A moment bootstrap for the Hubbard model on a chain with four-rings and four sites per cell at n = 1

Spin-½ electrons move on an infinite one-dimensional lattice with sites A, B, C and D in each cell. Each cell's bonds, with the far end's cell offset in brackets, are of five types:
  α: A–B
  β: A–D, C–A(1)
  γ: B–C, D–B(1)
  δ: C–D
  ζ: A–A(1)
Coordination numbers are 5 for A, and 3 for B, C and D.

  H = −Σ_bonds t T_ij + Σ_sites (U/2) q_i²,

with T_ij = Σ_σ (c†_iσ c_jσ + h.c.) and q_i = n_i − 1. Here t = 1 and U = 2. There is n = 1 electron per site, and e is the ground-state energy per site. Which families of operators raise the lower bound on e most?

Bounds on e are rounded outwards (lower ones down, upper ones up). Gaps and percentages come from the rounded bounds.

For any operators O_a, the matrix ⟨O_a† O_b⟩ is positive semidefinite. The expectation values (moments) of a ground state averaged over the symmetries of H, particle–hole included, obey this. So the least energy of all symmetric moments that do, and that have the given density, is a lower bound, which a sum of squares certifies. Sites are named by position, so B1 is site B of cell 1. The equations of motion
  [c↑(A1), H] = −[c↑(A0) + c↑(C0) + c↑(B1) + c↑(D1) + c↑(A2)] + 2(n↓(A1) − ½) c↑(A1),
  [c↑(B1), H] = −[c↑(D0) + c↑(A1) + c↑(C1)] + 2(n↓(B1) − ½) c↑(B1),
  [c↑(C0), H] = −[c↑(B0) + c↑(D0) + c↑(A1)] + 2(n↓(C0) − ½) c↑(C0)
suggest which O to try.

Positive density matrices on single bonds, kept throughout, give e ≥ −3.03554. At that optimum the amplitudes g = ⟨c†_i↑ c_j↑⟩ around site A have Σg² = 5 × 0.495² ≈ 1.225, above Pauli's limit ⟨n↑⟩(1 − ⟨n↑⟩) = 0.500 × 0.500 ≈ 0.250. Operators are taken from windows: those of radius 0 to 2, counted in bonds, around the sites B0 C0 hold 2, 6 and 11 sites. Taking as O every c_i and c†_i in the largest window gives −1.35580. That optimum has Σg² = 0.088² + 2 × 0.187² + 2 × 0.192² ≈ 0.151. The site is empty, spin up, spin down or doubly occupied with probabilities 0.019, 0.481, 0.481 and 0.019, for which Cauchy–Schwarz allows 0.481(√0.019 + √0.019)² ≈ 0.037, so no state has these moments. Adding b_iσ = (2n_i,−σ − 1)c_iσ gives −1.12432. With windows of radius 0, 1 and 2 this bound is −3.03554, −1.20002 and −1.12432.

Upper bounds come from trial states. Uncorrelated sites, filled at random so as to minimize just the on-site terms, have energy 0. A Hartree–Fock state in a doubled cell (local spins up to 0.24, hardly any net spin) gives e ≤ −0.97552. Matrix-product states of bond dimension 16, 40 and 100 give e ≤ −0.97575, −1.02198 and −1.03023. A gap is the distance from a lower bound to −1.03023, relative to the energy 1.03023 gained over the uncorrelated sites.

Each round now tries every remaining family and keeps the best. One-site operators fill the window of radius 2, and the others that of radius 1, which has 7 bonds. Here a pair i, j is a bond; a triple i, j, k is any three connected sites; l is two bonds from i; S is the spin. Adjoints and all spin components are included. The 3-site ρ is the density matrix of the sites A0 B0 C0, A0 C0 D0 and A0 C0 A1. A ground state also has ⟨[H, O]⟩ = 0, which is tried for number-conserving O of low degree whose equation needs no new moments. Trials above a size limit were skipped. Each entry is the rise of the rounded lower bound, in percent of the distance 0.09409 from −1.12432 to the upper bound, and 0 stands for anything under 0.05.
family | new moments at first | round 1 | round 2 | round 3 | round 4 | round 5
{n_i, n_i², S_i, c†_i c_j} | 150 | 0 | 0 | 2.4 | 0 | 0
{c_i c_i, c_i c_j} | 54 | 0 | 0 | 1.3 | 0 | 0.1
q_i c_j | 106 | 2.7 | 1.5 | 11.7 | kept | kept
S_i c_j | 125 | 33.0 | kept | kept | kept | kept
c†_i c_j c_j | 99 | 2.5 | 0.9 | 2.6 | 3.5 | 4.5
S_i S_j | 33 | 0 | 0 | 0 | 0 | 0
S_i b_j | 125 | 3.3 | 4.0 | 3.8 | 1.6 | 1.8
q_i b_j | 106 | 2.6 | 0.6 | 2.9 | 0.9 | 0.7
c†_i c_j c_k | 740 | 5.3 | 9.8 | kept | kept | kept
q_i q_j c_k | 575 | 0 | 0 | not tried | not tried | not tried
S_i S_l | 40 | 0 | 0 | 0 | 0 | 0
3-site ρ | 106 | 1.5 | 1.9 | 2.0 | 0.1 | 0.2
⟨[H, O]⟩ = 0 | 0 | 0 | 1.3 | 3.8 | 4.5 | kept
Once c†_i c_j c_k is in, the gain from q_i c_j grows from 1.5% to 11.7%. Most of what {n_i, n_i², S_i, c†_i c_j} offered in round 3 is also supplied by q_i c_j.

In the ladder each row adds to those above it. The last columns are some uncertified means at one optimum. Sums and limits use their unrounded values.
added | moments | largest matrix | seconds for this solve alone | lower bound | gap | T_ij on α | T_ij on β | T_ij on γ | T_ij on δ | T_ij on ζ | Σg² | its Cauchy–Schwarz limit
bonds only | 33 | 4 | <0.1 | −3.03554 | 195% | 1.980 | 1.980 | 1.980 | 1.980 | 1.980 | 1.225 | 0.245
c_i | 41 | 11 | <0.1 | −1.35580 | 32% | 0.354 | 0.748 | 1.188 | 0.762 | 0.766 | 0.151 | 0.037
b_i | 66 | 22 | <0.1 | −1.12432 | 9.1% | 0.334 | 0.698 | 1.170 | 0.670 | 0.823 | 0.153 | 0.199
S_i c_j | 191 | 36 | <0.1 | −1.09327 | 6.1% | 0.291 | 0.724 | 1.160 | 0.656 | 0.804 | 0.152 | 0.201
c†_i c_j c_k | 1002 | 102 | 0.9 | −1.08407 | 5.2% | 0.288 | 0.721 | 1.158 | 0.660 | 0.808 | 0.152 | 0.204
q_i c_j | 1122 | 116 | 1 | −1.07302 | 4.2% | 0.277 | 0.687 | 1.172 | 0.672 | 0.837 | 0.152 | 0.209
⟨[H, O]⟩ = 0 | 1122 | 116 | 1 | −1.06875 | 3.7% | 0.237 | 0.688 | 1.201 | 0.685 | 0.808 | 0.144 | 0.205
c†_i c_j c_j | 1262 | 130 | 2 | −1.06450 | 3.3% | 0.236 | 0.691 | 1.203 | 0.681 | 0.804 | 0.144 | 0.208
A spin with five neighbours has Σ_j S_i·S_j ≥ −1.75. In the row 'b_i', site A holds a spin with probability 0.726, which allows −1.271, yet the sum is −1.408. The later rows respect this to 0.01 at that site.

From the bound −1.06450 after round 5, leaving out c_i costs 0.07225; b_i costs 0.02721; c†_i c_j c_k costs 0.01908; S_i c_j costs 0.01558; q_i c_j costs 0.01279; ⟨[H, O]⟩ = 0 costs 0.00522; c†_i c_j c_j costs 0.00425.

The gap 0.03427 of the best bound splits among the terms of H by the difference of their uncertified means:
term | coefficient per site | mean in the bound | in the best trial state | part of the gap
q_i² on A | 0.25 | 0.2958 | 0.3691 | 0.0183
q_i² on B | 0.25 | 0.3325 | 0.3418 | 0.0023
q_i² on C and D | 0.5 | 0.3115 | 0.3519 | 0.0202
T_ij on α bonds | −0.25 | 0.2362 | 0.1082 | 0.0320
T_ij on β bonds | −0.5 | 0.6911 | 0.6903 | 0.0004
T_ij on γ bonds | −0.5 | 1.2032 | 1.2414 | −0.0191
T_ij on δ bonds | −0.25 | 0.6808 | 0.6609 | 0.0050
T_ij on ζ bonds | −0.25 | 0.8036 | 0.9031 | −0.0249
These approximate parts add up to 0.0342.

Result: −1.06450 ≤ e ≤ −1.03023, a gap of 3.3%. The best mean-field energy found, −0.97552, is too high by 0.05471 to 0.08898.